Li²⁺ in a 120° wedge of a ball with a harmonic potential and a Robin wall: local-energy bounds

In atomic units, H = −½∇² − 3/r + ½r² acts in the 3D continuum region r < 2, 0 < φ < 2π/3, with ∂ψ/∂r = −0.25ψ at r = 2 and ψ = 0 on the flat part of the boundary. The wave function is regular at r = 0. Bound E, the lowest level with the angular factor (sin θ)^(3/2) sin(3φ/2), from both sides. Levels are counted within that sector.

Bounds are rounded outwards (lower ones down, upper ones up). Gaps come from the printed numbers.

The angular factor is an eigenfunction of the angular Laplacian with eigenvalue −15/4. Put r = 2x and write the radial function as r^(3/2) f(x). On 0 < x < 1,
  Hf = [−x f″ − 5f′ − (12 − 16x³)f]/(8x).
The boundary condition is f′(1) = −2f(1). If f > 0 inside, E lies between the extremes of the local energy e = Hf/f (Barta). For e to stay finite, f needs f′(0) = −(12/5)f(0) (the cusp).

For f = a₀ + a₁x + a₂x² that means 12a₀ + 5a₁ = 0 and 2a₀ + 3a₁ + 4a₂ = 0, so f = 10 − 24x + 13x². It has a zero between 0 and 3/4, since f(3/4) = −11/16, and gives no bound.

Degree 4 allows:
  f = 15 − 36x + 35x² − 16x³ + 3x⁴,
  f′ = −36 + 70x − 48x² + 12x³,
  f″ = 70 − 96x + 36x²,
  8x·Hf = 12x − 84x² + 336x³ − 612x⁴ + 560x⁵ − 256x⁶ + 48x⁷,
  e = (3 − 21x + 84x² − 153x³ + 140x⁴ − 64x⁵ + 12x⁶)/(30 − 72x + 70x² − 32x³ + 6x⁴).
Expand both polynomials in x^j(1 − x)^(6 − j):
j | numerator | denominator | ratio
0 | 3 | 30 | 0.100
1 | −3 | 108 | −0.028
2 | 24 | 160 | 0.150
3 | 33 | 128 | 0.258
4 | 20 | 60 | 0.333
5 | 6 | 16 | 0.375
6 | 1 | 2 | 0.500
The denominators are positive, so f has no other zero and e is a weighted mean of the ratios. Rows 1 and 6 prove −0.028 ≤ E ≤ 0.500.

Degree 5 does better:
  f = 50 − 120x + 109x² − 36x³ − 4x⁴ + 4x⁵,
  f′ = −120 + 218x − 108x² − 16x³ + 20x⁴,
  f″ = 218 − 216x − 48x² + 80x³,
  8x·Hf = 132x − 552x² + 1360x³ − 2052x⁴ + 1696x⁵ − 576x⁶ − 64x⁷ + 64x⁸,
  e = (33 − 138x + 340x² − 513x³ + 424x⁴ − 144x⁵ − 16x⁶ + 16x⁷)/(100 − 240x + 218x² − 72x³ − 8x⁴ + 8x⁵).
Expand both polynomials in x^j(1 − x)^(7 − j):
j | numerator | denominator | ratio
0 | 33 | 100 | 0.330
1 | 93 | 460 | 0.202
2 | 205 | 878 | 0.233
3 | 272 | 918 | 0.296
4 | 167 | 584 | 0.286
5 | 73 | 232 | 0.315
6 | 19 | 54 | 0.352
7 | 2 | 6 | 0.333
Rows 1 and 6 prove 0.202 ≤ E ≤ 0.352. Subdivision sharpens that to 0.250 ≤ E ≤ 0.338, with e least near x = 0.31.

The next level in the sector is Δ ≈ 3.09 higher. Polynomials fitted to flatten e about a numerical solution's energy, checked exactly, give:
degree | lower | upper | gap/Δ | seconds
4 | 0.24 | 0.36 | 0.039 | 0.007
6 | 0.293 | 0.313 | 0.0065 | 0.009
8 | 0.30249 | 0.30268 | 6.1e-5 | 0.01
10 | 0.3025811 | 0.3025885 | 2.4e-6 | 0.01
13 | 0.302584740 | 0.302584763 | 7.4e-9 | 0.03

At E ≈ 0.30258 the eigenfunction's series begins 1 − 2.4x + 2.20x² − 0.980x³ + 0.701x⁴ − 0.988x⁵, and f/50 begins 1 − 2.4x + 2.18x² − 0.72x³ − 0.08x⁴ + 0.08x⁵. The printed f of degree 5 has ⟨r⟩ ≈ 1.424, against 1.418 for the eigenfunction (both uncertified). Its bounds are 0.028 Δ apart, while its mean energy is only 8.0e-5 Δ above E (from unrounded values).

The sector's lowest level of H + g/r is concave in g, with slope ⟨1/r⟩. Local-energy bounds put it above 0.38005 at g = 0.1, above 0.22460 at g = −0.1 and below 0.30259 at g = 0. The two chords give 0.7746 ≤ ⟨1/r⟩ ≤ 0.7799.